Bose–Bose mixture on the four-dimensional hypercubic lattice at filling 1/2 + 1/2

Each site of the infinite four-dimensional hypercubic lattice holds any number of bosons a and b, with n = n_a + n_b. A site has 8 neighbours.
H = −Σ_⟨ij⟩ K_ij + Σ u_i, with K_ij = a_i†a_j + b_i†b_j + h.c. and u = (5/2)n_a(n_a − 1) + (5/2)n_b(n_b − 1) + (5/2)n_a n_b.
Bound e, the lowest energy per site at mean density ⟨n_a⟩ = 1/2 and ⟨n_b⟩ = 1/2.

Bounds are rounded outwards (lower ones down, upper ones up), and the tail's coefficients down. Gaps come from the printed numbers.

Anderson's bound writes H as a sum of overlapping cluster Hamiltonians h, each at least its lowest level. A chemical potential handles the density: replacing u by v = u + 4.5n shifts e by 4.5. Each h conserves N = Σ n, so small N can be diagonalized (levels at or near the minimum are rounded down, to certified floors). For the tail of large N, h is bounded by a sum of one-site floors, since ±K_ij ≤ n_i + n_j, and minimizing over the composition gives u ≥ (15/8)n² − (5/2)n.
A bond has h = −K₁₂ + (1/8)(v₁ + v₂). On |a, b⟩, |ab, 0⟩ (symmetrized) it is [9/8, −2; −2, 23/16]. For N = 0…4 the lowest levels, with their (N_a, N_b), are 0, −0.438 (1, 0), −0.7249 (1, 1), −0.721 (2, 1), −0.564 (2, 2). For whole n the floor is 0.23437n² − 0.75n ≥ 0.42n − 1.40252 on each end, so h ≥ 0.42N − 2.80504, which is at least −0.7051 from N = 5 on. So e ≥ −4.5 + 4 × (−0.7249) ≥ −7.400.

Trial states bound e from above. The best Gutzwiller product of one-site states that was found has probabilities P(0), P(1), … ≈ 0.309, 0.438, 0.204, 0.044, 0.005, <0.001, … with |⟨a⟩| = 0.70 and |⟨b⟩| = 0.70. From its unrounded amplitudes, on-site energy 1.332 and hopping −7.774 give e ≤ −6.442. Products of clusters of 2 sites, holding 1/8 of the bonds, give −6.445.

In the table, a cluster's bonds first have equal weights within a class, each with its share of its ends. Then each u, n_a, n_b and bond gets its own weight. The chemical potential is optimized for every entry. Sectors up to the listed N are certified one by one, on symmetric states, which hold the lowest level by Perron–Frobenius. Gaps from the reweighted bounds to −6.445 are relative to T = 7.77, the size of the hopping energy in the cluster product.
clusters | sites | N ≤ | states in the largest sector | e ≥ (equal) | e ≥ (reweighted) | gap | seconds
bonds | 2 | 18 | 50 | −7.400 | −7.400 | 12% | 0.4
pairs of adjacent bonds | 3 | 8 | 117 | −6.999 | −6.995 | 7.1% | 0.3
4-rings | 4 | 10 | 428 | −6.900 | −6.900 | 5.9% | 0.5

At the optimum the 4-site cluster has N = 4, and P(n) ≈ 0.273, 0.484, 0.214, 0.028, 0.001, <0.001, …, against 0.309, 0.438, 0.204, 0.044, 0.005, <0.001, … in the cluster product. Thus −6.900 ≤ e ≤ −6.445.

With the hopping scaled by s, using reweighted 4-rings:
s | e ≥ | Gutzwiller e ≤
1/4 | −1.157 | −0.870
1/2 | −3.006 | −2.627
3/4 | −4.938 | −4.512
5/4 | −8.874 | −8.394
3/2 | −10.856 | −10.360
2 | −14.832 | −14.312
As e is concave in s, the true hopping energy at s = 1 is at least (−14.832 + 6.445)/1 = −8.387 and at most (−6.445 + 1.157)/0.75 < −7.050.